5 particles with the Gaussian core exp(−4r²) in a periodic 2D cell

5 identical classical particles lie in a periodic cell of area 5, which is a square. They and their images interact by v(r) = exp(−4r²). Enclose e₀, the least value of the energy per particle e.

Bounds, including those on the frustration, are rounded outwards (lower ones down, upper ones up). Gaps come from the printed bounds.

The edges are 2.236, 2.236, and the wave exp(2πik·x) with indices (n₁ n₂) has k² = q/5, where q = n₁² + n₂². Take Ewald's split v = s + w with s = v and w = 0, as this Gaussian is narrow, and let a hat denote the Fourier transform. Then e = b + ½ Σ s(r) + ½ Σ m ŵ(k). The first sum is over a particle's partners and images, averaged over particles, and the second over k ≠ 0, with m = |Σ exp(2πik·x)|²/25. The constant is b = [ŵ(0) − w(0)]/2 = 0. Both sums are nonnegative, so e₀ ≥ 0.

A Bravais lattice fits if its reciprocal basis has integer indices with determinant ±5. The best found are:
basis | q | first three r (partners) | ½ Σ s | e, at most
(1 2) (2 −1) | 5, 5 | 1 (4), 1.414 (4), 2 (4) | 0.037302 | 0.03731
(1 1) (3 −2) | 2, 13 | 0.632 (2), 1.265 (2), 1.612 (4) | 0.204 | 0.204
(1 0) (0 5) | 1, 25 | 0.447 (2), 0.894 (2), 1.342 (2) | 0.491 | 0.491
None of 303 numerical descents beats the first.

Following Delsarte and Yudin, move a function g(x) = Σ g_k cos(2πk·x)/5 from the first sum to the second. Both stay nonnegative if g lies below s summed over images and g_k ≥ −ŵ(k), and the bound rises by [g₀ − g(0)]/2. Linear programs find g, and Taylor bounds on boxes prove the inequality. Gaps are relative to the 0.0373 between b and the upper bound. The relaxed (dual) optimum can give an unused wave an impossible m ≤ −0.002, and the first with k² < 5.5 is named.
q up to | waves | lower bound | gap | violated | seconds
1 | 4 | 0.0154 | 59% | m(1 1) = −0.20 | 0.1
2 | 8 | 0.03573 | 4.2% | m(3 1) = −0.26 | 0.1
5 | 20 | 0.03575 | 4.2% | m(3 1) = −0.26 | 0.05
10 | 36 | 0.03614 | 3.1% | m(3 2) = −0.20 | 0.2
16 | 48 | 0.03673 | 1.6% | m(4 1) = −0.073 | 0.4
25 | 80 | 0.03712 | 0.51% | – | 0.2
So 0.03712 ≤ e₀ ≤ 0.03731.

Some waves of the best certificate, with m averaged over those related by symmetry (uncertified; 0 means zero within the solvers' tolerance):
indices | number | q | k | g_k | m, relaxed | m, trial
(1 0) | 4 | 1 | 0.447 | 0.171 | 0 | 0
(1 1) | 4 | 2 | 0.632 | 0.0697 | 0 | 0
(2 0) | 4 | 4 | 0.894 | 0 | 0.072 | 0
(2 1) | 8 | 5 | 1.000 | 0 | 0.41 | 0.50
(2 2) | 4 | 8 | 1.265 | 0 | 0.35 | 0
(3 0) | 4 | 9 | 1.342 | 0 | 0.35 | 0
(3 1) | 8 | 10 | 1.414 | 0 | 0.11 | 0.50
(3 2) | 8 | 13 | 1.612 | 0.00470 | 0 | 0
(4 0) | 4 | 16 | 1.789 | 0 | 0.31 | 0
Over all waves, and from unrounded values, the trial's ½ Σ (ŵ + g_k) m is under 1% of the gap, and its pairs' s − g is the rest.

The infinite triangular crystal has e = 0.029597. This cell provably frustrates it, by between 0.00752 and 0.00772 per particle.